The low levels of He₃H₆¹¹⁺ as a piece of the square lattice

Nuclei 1–9, of charges 2, 1, 1, 1, 2, 1, 1, 1, 2, are fixed in the xy plane at (0,0), (0,1), (1,1), (1,2), (2,1), (3,0), (3,1), (4,1) and (4,2), in units of 1.2. An electron in ℝ³, at distances r₁, …, r₉ from them, has H = −½Δ − 2/r₁ − 1/r₂ − 1/r₃ − 1/r₄ − 2/r₅ − 1/r₆ − 1/r₇ − 1/r₈ − 2/r₉ in atomic units. Which levels lie below −4.5, and in what order?

Bounds are rounded outwards (lower ones down, upper ones up). Gaps come from the printed bounds.

The point group C₂h makes the sites within {1,9}, {2,8}, {3,7} and {4,6} equivalent. Its 4 symmetry sectors are named here by a function that belongs to each, about the centroid, (s) being the invariant one. The second level of (s) is called 2(s). One s orbital on each of the 9 sites spans 5×(s) and 4×(x), and the 27 p orbitals span 8×(s), 10×(x), 5×(z) and 4×(xz).

The table gives the distances Rᵢⱼ and, from their unrounded values, the potential of the other charges Zⱼ and ⟨H⟩ (rounded up) in each nucleus's own 1s orbital.
site | to 1,9 | to 2,8 | to 3,7 | to 4,6 | to 5 | Σ Zⱼ/Rᵢⱼ | 1s energy
1 | 5.37 | 1.2, 4.95 | 1.70, 3.79 | 2.68, 3.6 | 2.68 | 3.66 | −5.63
2 | 1.2, 4.95 | 4.8 | 1.2, 3.6 | 1.70, 3.79 | 2.4 | 5.08 | −4.99
3 | 1.70, 3.79 | 1.2, 3.6 | 2.4 | 1.2, 2.68 | 1.2 | 6.11 | −5.81
4 | 2.68, 3.6 | 1.70, 3.79 | 1.2, 2.68 | 3.39 | 1.70 | 4.83 | −4.98
5 | 2.68 (×2) | 2.4 (×2) | 1.2 (×2) | 1.70 (×2) | – | 5.17 | −7.11

By Birman–Schwinger, the levels below −(3)²/2 are as many as the eigenvalues above 3 of Σ ZᵢPᵢₙ/n, where Zᵢ is site i's charge and Pᵢₙ projects on its shell n of Sturmians (hydrogen orbitals with exponent 3) in the inner product of −½Δ + 4.5. Past shell N, replacing 1/n by 0 can only lower that count, and by 1/(N+1) only raise it. The larger count is finite once 12/(N+1) < 3, from N = 4 on. Interval arithmetic gives these numbers of levels in each sector, and of states in all:
N | (s) | (x) | (z) | others | states | time
2 | ≥0 | ≥0 | ≥0 | ≥0 | ≥0 | 5 ms
3 | ≥1 | ≥0 | ≥0 | ≥0 | ≥1 | 8 ms
4 | 1–9 | 1–9 | 0–2 | 0–2 | 2–22 | 30 ms
6 | 2–5 | 2–4 | 0–1 | 0 | 4–10 | 90 ms
8 | 3 | 3–4 | 1 | 0 | 7–8 | 0.4 s
10 | 3 | 3 | 1 | 0 | 7 | 1.8 s
So exactly 7 states, not counting spin, lie below −4.5.

Moving the exponent from 3 until a count changes encloses each level E.
level | N=4 (0.2 s) | N=6 (0.3 s) | N=10 (3.2 s) | functions | last gap/(−E)
1(s) | [−8.58, −5.41] | [−7.51, −6.53] | [−7.27, −7.14] | 990 | 2%
2(s) | [−8.29, −4.08] | [−6.73, −4.87] | [−6.08, −5.73] | 990 | 6%
3(s) | [−6.80, −3.14] | [−5.74, −3.99] | [−5.22, −4.88] | 990 | 7%
1(x) | [−8.30, −4.64] | [−6.77, −5.33] | [−6.27, −6.11] | 990 | 3%
2(x) | [−6.93, −3.65] | [−6.10, −4.65] | [−5.64, −5.29] | 990 | 7%
3(x) | [−6.02, −3.17] | [−5.11, −4.08] | [−4.94, −4.78] | 990 | 3%
1(z) | [−5.33, −3.32] | [−4.80, −4.29] | [−4.718, −4.694] | 745 | 0.5%
Of 15 pairs of levels in different sectors, these columns order 1, 5 and 14. N = 10 proves 1(s) < 1(x) < 2(s) < 2(x) < (3(s), 3(x), overlapping) < 1(z).

The counts are also what Lehmann's method needs. If (H−λ)(H+4.5) is negative on the span of m independent trial functions of a sector, the top m of its counted levels lie above λ. With Ritz's upper bounds, even-tempered s, p, d and f Gaussians of that symmetry give
1(s) in [−7.220991, −7.220953], 2(s) in [−5.957410, −5.957358] and 3(s) in [−5.109235, −5.109143] (489 functions, 47 s);
1(x) in [−6.212724, −6.212688], 2(x) in [−5.519878, −5.519823] and 3(x) in [−4.90104, −4.90086] (474 functions, 46 s).
Taking the better of each pair of bounds, 1(s) < 1(x) < 2(s) < 2(x) < 3(s) < 3(x) < 1(z).

The first excitation, to 1(x), costs between 1.00 and 1.01.

With all lengths times 0.5, N = 10 gives 1(s) in [−12.086, −12.051], 1(x) in [−10.246, −10.186], 2(s) in [−8.93, −8.79], 2(x) in [−8.256, −8.205], 3(s) in [−6.889, −6.810], 3(x) in [−6.55, −6.40] and 1(z) in [−7.3690, −7.3601]. So on the way 3(s) crosses 1(z) and 3(x) crosses 1(z).